Bounds on the magnetization curve of the spin-1/2 Heisenberg antiferromagnet on the rectangular lattice, J = (1, 2/3)

Spins 1/2 sit on the infinite rectangular lattice (a square lattice of coupled chains). Its 2D cell has one site (A), and A(1,0) is A shifted by (1,0) cells. Each cell's two bonds form two symmetry classes:
class 1, J₁ = 1: A–A(1,0) (making chains)
class 2, J₂ = 2/3: A–A(0,1) (making chains)
H = Σ J Sᵢ·Sⱼ − h Σ Sᶻᵢ counts each bond once, with ħ = 1. Bound the ground-state energy per site e at every h ≥ 0, and the field h* at which all spins become polarized.

Decimal bounds and ranges are rounded outwards (lower ends down, upper ends up). Gaps and the trial energy's size come from the rounded bounds.

Let c₁, c₂ be the mean of ⟨S·S⟩ over each class, and m that of ⟨Sᶻ⟩. Then e = c₁ + (2/3)c₂ − hm. A piece with total spin T has Tᶻ ≤ T, so any rising line under its levels, plotted against T, is an operator inequality in Tᶻ. Averaged over the piece's symmetry copies, it holds for these means in any state. S₁, S₂, … are a piece's spins as listed, and a sum of spins shares its letter with its quantum number.

The bond A–A(1,0) has levels −3/4, 1/4 at T = 0, 1, so c₁ ≥ max[−3/4, 2m − 3/4].
The bond A–A(0,1) likewise gives c₂ ≥ max[−3/4, 2m − 3/4].
(a) On the four-arm star {A, A(1,0), A(−1,0), A(0,1), A(0,−1)}, K = S₂+S₃+S₄+S₅ and T = S₁+K give S₁·K = (1/2)T(T+1) − (1/2)K(K+1) − 3/8. Its lowest level for each T is −1, −3/2, 1 at T = 1/2, 3/2, 5/2, and Tᶻ averages to 5m. So
  2c₁ + 2c₂ ≥ max[−3/2, (25/2)m − 21/4].
(b) On the square {A, A(1,1), A(1,0), A(0,1)} (opposite corners first), K = S₁+S₂, L = S₃+S₄ and T = K+L give K·L = (1/2)T(T+1) − (1/2)L(L+1) − (1/2)K(K+1). Its lowest level for each T is −2, −1, 1 at T = 0, 1, 2, and Tᶻ averages to 4m. So
  2c₁ + 2c₂ ≥ max[−2, 4m − 2, 8m − 3].

Minimizing e under these, with c₁ ≤ 1/4, c₂ ≤ 1/4 and |m| ≤ 1/2, gives a broken line:
h | optimal c₁, c₂ | optimal m | e ≥
0 to 2/3 | −3/4, 0 | 0 | −3/4
2/3 to 2 | −1/2, −1/4 | 1/8 | −2/3 − (1/8)h
2 to 10/3 | −1/4, −1/4 | 1/4 | −5/12 − (1/4)h
above 10/3 | 1/4, 1/4 | 1/2 | 5/12 − (1/2)h
As e is concave in h, and its slope is at least −1/2, only the corners need proof, each by a positive combination of the inequalities:
  h = 0: e = (1/3)c₁ + (2/3)(c₁ + c₂) ≥ −1/4 − 1/2 = −3/4
  h = 2/3: e = (1/3)(c₁ − 2m) + (2/3)(c₁ + c₂) ≥ −1/4 − 1/2 = −3/4
  h = 2: e = (1/3)(c₁ − 2m) + (2/3)(c₁ + c₂ − 2m) ≥ −1/4 − 2/3 = −11/12
  h = 10/3: e = (c₁ − 2m) + (2/3)(c₂ − 2m) ≥ −3/4 − 1/2 = −5/4

Trial states give upper bounds. In the cone state the spins have an azimuth advancing by 180° and 180° per cell along the axes, and one polar angle θ. So e ≤ −(5/12) sin²θ + (5/12) cos²θ − (1/2)h cos θ, which is least at cos θ = (3/10)h, up to 1.
State 1 has all spins up: c₁ = 1/4, c₂ = 1/4 and m = 1/2, so e ≤ 5/12 − (1/2)h.

The pieces are added one at a time below. Gaps are relative to 0.416, the size of the trial energy at h = 0. The last column is what the inequalities allow once e is at most the trial energy, before that is rounded.
h | e ≥ from bonds | with (a) | with (b) | e ≤ | gap | m over its saturated value
0 | −1.250 | −0.750 | −0.750 | −0.416 (cone) | 80% | ≤ 0.50
0.5 | −1.250 | −0.750 | −0.750 | −0.435 (cone) | 76% | ≤ 0.58
1 | −1.250 | −0.813 | −0.792 | −0.491 (cone) | 72% | ≤ 0.65
1.5 | −1.250 | −0.907 | −0.855 | −0.585 (cone) | 65% | ≤ 0.73
2 | −1.250 | −1.000 | −0.917 | −0.716 (cone) | 48% | ≤ 0.80
2.5 | −1.250 | −1.094 | −1.042 | −0.885 (cone) | 38% | 0.14 to 0.88
3 | −1.250 | −1.188 | −1.167 | −1.091 (cone) | 18% | 0.35 to 0.95

Above h = 10/3 the lower bound equals the polarized state's energy, so h* ≤ 10/3 < 3.334. The cone is lower than that state up to h = 10/3. So h* = 10/3 exactly.